Moment hierarchy for the spin-5/2 Heisenberg model on the triangle-decorated triakis triangular lattice, J = (0.5, 0.2, −1, 1, 1)

Spins 5/2 sit on the infinite triakis triangular lattice with an extra site joined to both ends of every bond. Its 2D cell has twelve sites (A, B1, B2, C1 to C3, D1 to D6), and A(1,0) is A shifted by (1,0) cells. Each cell's 27 bonds form five symmetry classes:
class 1, J₁ = 0.5: A–A(1,0), A–A(0,1), A–A(1,−1) (original bonds, making a connected net)
class 2, J₂ = 0.2: A–C1, A–C1(1,0), A–C2, A–C2(0,−1), A–C3, A–C3(1,−1) (making a connected net)
class 3, J₃ = −1: A–B1, A–B1(−1,0), A–B1(0,−1), A–B2, A–B2(1,0), A–B2(0,1) (original bonds, making a connected net)
class 4, J₄ = 1: A–D1, A–D2, A–D3(−1,0), A–D4, A–D5(1,0), A–D6 (making six-arm stars)
class 5, J₅ = 1: B1–D2, B1–D3, B1–D4(0,1), B2–D1, B2–D5, B2–D6(0,−1) (making three-arm stars)
H = Σ J Sᵢ·Sⱼ counts each bond once, with ħ = 1. Bound the ground-state energy per site, e.

Bounds and proved ranges are rounded outwards (lower ends down, upper ends up). Gaps and percentages come from the printed numbers.

Let c₁, c₂, c₃, c₄, c₅ be the means of ⟨S·S⟩ over each class. Then e = 0.125 c₁ + 0.1 c₂ − 0.5 c₃ + 0.5 c₄ + 0.5 c₅. Adding angular momenta shows −c₃ ≥ −25/4 on a bond, 3c₅ ≥ −85/4 on a three-arm star (B1, D2, D3, D4(0,1)), 6c₄ ≥ −40 on a six-arm star (A, D1, D2, D4, D6, D3(−1,0), D5(1,0)), 3c₁ ≥ −51/4 on a triangle (A, A(1,0), A(0,1)) and c₁ + 2c₂ ≥ −51/4 on a triangle (A, C1, A(−1,0)). Multiplying by 0.5, 1/6, 1/12, 0.025 and 0.05 and summing gives e ≥ −10.9563.

Any state bounds e from above. These repeat a unit along the given cell vectors, perhaps with commuting or disjoint gates on top, so that interval arithmetic can evaluate them on the infinite lattice.
optimized unit | repeated by | e ≤
twelve unentangled spins | (1,0) (0,1) | −9.2187
twelve spins with 27 commuting gates exp(−iθSᶻSᶻ), one a bond, in local axes | (1,0) (0,1) | −9.5194
one 6-site, three 4-site and six 1-site clusters | (1,0) (1,−2) | −9.4072
one 6-site, one 3-site and three 1-site clusters joined by two 2-site gates | (1,0) (0,1) | −9.4623

The matrix ⟨P†Q⟩ over any list of operators is positive semidefinite in every state. A ground state averaged over symmetries keeps its energy, so entries can be equated under translations and 12 point operations, and many vanish or coincide by spin symmetries and time reversal. Optimizing over the remaining entries, or moments, is a semidefinite program, whose dual certificate is verified in interval arithmetic. Lists are centred on A, B1, C1 and D1, with 1 included, and reach is the sum of an operator's sites' distances from the centre, in bonds. For example, with A, A(1,0), C1 as sites 0 to 2, the matrix's real part, summed over components, includes
P \ Q | S₀ | S₁ | S₂ | iS₀×S₁ | iS₀×S₂
S₀ | 35/4 | c₁ | c₂ | −c₁ | −c₂
S₁ | c₁ | 35/4 | ⟨S₁·S₂⟩ | c₁ | 0
S₂ | c₂ | ⟨S₁·S₂⟩ | 35/4 | 0 | c₂
iS₀×S₁ | −c₁ | c₁ | 0 | 1225/16 − c₁ − ⟨(S₀·S₁)²⟩ | (35/4)⟨S₁·S₂⟩ − Re⟨(S₀·S₁)(S₀·S₂)⟩
iS₀×S₂ | −c₂ | 0 | c₂ | (35/4)⟨S₁·S₂⟩ − Re⟨(S₀·S₁)(S₀·S₂)⟩ | 1225/16 − c₂ − ⟨(S₀·S₂)²⟩

rung | operators added (how many at each centre) | moments | e ≥ | relative gap to −9.5194 | uncertified c₁, c₂, c₃, c₄, c₅ | seconds
1 | Sᵢ to reach 1 (25+7+3+3) | 34 | −12.9063 | 36% | 8.75, −8.75, 8.75, −8.75, −8.75 | <0.1
2 | Sᵢ to reach 2 (115+58+43+27) | 209 | −12.9063 | 36% | 8.75, −8.75, 8.75, −8.75, −8.75 | 0.2
3 | Sᵢ·Sⱼ on bonds to reach 4 (258+129+95+58) | 1141 | −12.9063 | 36% | 8.75, −8.75, 8.75, −8.75, −8.75 | 3
4 | Sᵢ×Sⱼ on bonds to reach 2 (54+12+3+3) | 1310 | −9.7085 | 2.0% | 5.86, −6.31, 6.03, −6.68, −6.92 | 5
5 | rank-2 SᵢSⱼ on bonds to reach 2 (54+12+3+3) | 1310 | −9.7085 | 2.0% | 5.86, −6.31, 6.03, −6.68, −6.92 | 6
6 | Sᵢ×Sⱼ on bonds to reach 4 (258+129+95+58); rank-2 SᵢSⱼ on bonds to reach 4 (258+129+95+58) | 2898 | −9.7053 | 2.0% | 5.85, −6.32, 6.02, −6.68, −6.91 | 24
Rank 2 is the symmetric traceless part of the tensor product. The levels of a twelve-arm star require 6c₂ + 6c₄ ≥ −77.5, but rungs 1, 2, 3, 4, 5 and 6 have −105.00, −105.00, −105.00, −77.94, −77.94 and −78.00.

Starting from rung 5's −9.7085, each group of operators is either dropped or extended by one shell, and the extensions' gains were used to choose rung 6:
operators | e ≥ if dropped | next reach (how many) | moments | e ≥ if extended
Sᵢ | −12.0800 | not run | – | –
Sᵢ·Sⱼ on bonds | −10.9527 | not run | – | –
Sᵢ×Sⱼ on bonds | −12.9063 | 3 (174+72+47+29) | 2208 | −9.7056
rank-2 SᵢSⱼ on bonds | −9.7085 | 3 (174+72+47+29) | 2208 | −9.7085
Dropping Sᵢ×Sⱼ on bonds costs most, 3.1978 or 1691% of that rung's gap. Of the extensions that were run, that of Sᵢ×Sⱼ on bonds gains most, 0.0029 or 1.5% of that rung's gap.

Rung 6 raises the −10.9563 worked out above to −9.7053, with a separate certificate that isn't printed. So −9.7053 ≤ e ≤ −9.5194, which is 0.3007 to 0.4866 below the unentangled state's −9.2187. Minimizing and maximizing a mean under rung 5 and e ≤ −9.5194 bounds it too.
symmetry-averaged mean | rung 6, uncertified | best trial state | proved range
c₁ | 5.847 | 5.976 | ≥ 4.144
c₂ | −6.316 | −6.199 | −6.709 to −4.312 (valid, but the solve stopped short)
c₃ | 6.019 | 6.030 | not run
c₄ | −6.680 | −6.517 | not run
c₅ | −6.909 | −6.746 | −7.149 to −6.361
S·S on A–D3 (2 steps) | −6.179 | not run | −6.736 to −5.044
S·S on A–C1(0,1) (2 steps) | −6.223 | not run | −7.065 to −2.966

At other values of J₅, rung 5 and a state with commuting gates, its repeating unit and angles chosen afresh for each row, give these bounds, beside some of the rung's uncertified means:
J₅ | e ≥ | e ≤ | relative gap | c₅ | S·S on A–D3
0.25 | −7.1549 | −7.0205 | 1.9% | −6.64 | −6.14
0.5 | −7.9946 | −7.8443 | 1.9% | −6.78 | −6.18
0.75 | −8.8474 | −8.6786 | 1.9% | −6.86 | −6.20
1.25 | −10.5756 | −10.3646 | 2.0% | −6.96 | −6.21
1.5 | −11.4469 | −11.2128 | 2.1% | −6.99 | −6.21
2 | −13.1991 | −12.9156 | 2.2% | −7.03 | −6.22